Consistent marginals for a spin-½ Heisenberg strip with three sites, one square and one pendant spin per cell

Each cell n ∈ ℤ has spins aₙ, bₙ and cₙ of length ½ (ħ = 1), and

H = Σₙ [aₙ·bₙ + aₙ·bₙ₊₁ + bₙ·aₙ₊₁ + bₙ·cₙ].

Bound the ground-state energy per cell, e, by requiring a cluster's density matrix to look translation invariant.

Gaps and percentages come from the printed, rounded numbers, unless stated otherwise.

On the consecutive sites a₁, b₁, c₁, a₂, b₂, c₂, a₃ (written a₁…a₃), sharing each term equally among its copies gives

K = (1/2) (a₁·b₁ + a₂·b₂ + b₁·a₂ + b₂·a₃ + b₁·c₁ + b₂·c₂) + a₁·b₂,

whose translates add up to H. The sectors of K begin at −1.422 for total spin ½ (14 multiplets), −1.57033 for 3/2 (14), −0.696 for 5/2 (6) and 1 for 7/2 (1). So e ≥ −1.5704 (bounds are verified and rounded outwards). Averaged over translations, the true state has the same reduced density matrix (marginal) on a₁…a₂ and a₂…a₃, and minimizing ⟨K⟩ under that condition raises the bound to −1.4847. To see what matters, each row below requires one more operator to have the same mean on all its copies in the cluster. Each was picked for its gain and simplicity, from up to 13 tried at that step.

operator | copies' means in the previous optimal density matrix | e ≥ | part of the full gain so far | lost if only this row is dropped (from unrounded values)
bₙ·cₙ | −0.46, −0.30 | −1.5583 | 14% | 82%
bₙ·aₙ₊₁ | −0.49, −0.29 | −1.5330 | 44% | 74%
aₙ·bₙ | −0.44, −0.29 | −1.4975 | 85% | 50%
cₙ·aₙ₊₁ | 0.227, 0.250 | −1.4883 | 96% | 5%
aₙ·cₙ | 0.226, 0.245 | −1.4848 | 99.9% | 4%

The multipliers of these conditions add terms that cancel between translates. Rounded, they give the certificate

K′ = a₂·b₂ + a₁·b₂ + b₂·a₃ + b₂·c₂ − 0.25 c₁·a₂ + 0.25 c₂·a₃ − 0.25 a₁·c₁ + 0.25 a₂·c₂.

The cluster also holds b₁, which this operator leaves free but the sectors count. The sectors of K′ begin at −1.348 for total spin ½, −1.4892 for 3/2, −1.4892 for 5/2 and 1 for 7/2. So e ≥ −1.4892. The last row's −1.4848 uses the multipliers before rounding, and the full −1.4847 uses all the conditions, in separate certificates.

Matrix-product states of bond dimension χ give e ≤ −1.329 (χ = 2), −1.418 (χ = 4), −1.424 (χ = 8) and −1.425 (χ = 16 to 32). The best product state found has −1.000, so the correlation energy is about 0.425. The table's three lower bounds impose no condition, equal means for the terms of H, and equal marginals. The gap from the third to −1.425 is given relative to the correlation energy.

best cluster tried of each length | states | no condition | terms of H | marginals | gap | time
a₁…b₂ | 32 | −1.859 | −1.850 | −1.850 | 100% | 0.03 s
a₁…c₂ | 64 | −1.746 | −1.746 | −1.746 | 76% | 0.04 s
a₁…a₃ | 128 | −1.5704 | −1.4975 | −1.4847 | 14% | 0.06 s
c₁…a₄ | 256 | −1.5704 | −1.4975 | −1.470 | 11% | 0.04 s
c₁…b₄ | 512 | −1.600 | −1.497 | −1.462 | 8.7% | 0.08 s
a₁…a₄ | 1024 | −1.500 | −1.470 | −1.444 | 4.5% | 0.3 s
a₁…b₄ | 2048 | −1.542 | −1.468 | −1.440 | 3.5% | 1 s
a₁…c₄ | 4096 | −1.504 | −1.463 | −1.440 | 3.5% | 7 s

Hence −1.440 ≤ e ≤ −1.425. The lower bound comes from the marginals on a₁…c₄, by a separate certificate that is not printed. On a₁…c₄, operators outside H close 61% of the gap left at −1.463.

uncertified mean | optimum on 7 spins | on 12 | trial state
aₙ·bₙ | −0.354 | −0.342 | −0.348
aₙ·bₙ₊₁ | −0.368 | −0.342 | −0.323
bₙ·aₙ₊₁ | −0.383 | −0.342 | −0.323
bₙ·cₙ | −0.379 | −0.413 | −0.431
cₙ·aₙ₊₁ | 0.234 | 0.220 | 0.219
aₙ·cₙ | 0.232 | 0.220 | 0.225

The optimum has entropy 2.08 bits on a₁…a₃ but 2.09 on a₁…a₂, a drop that no translation-invariant state can have. On a₁…c₄ the drop is 0.46 bits.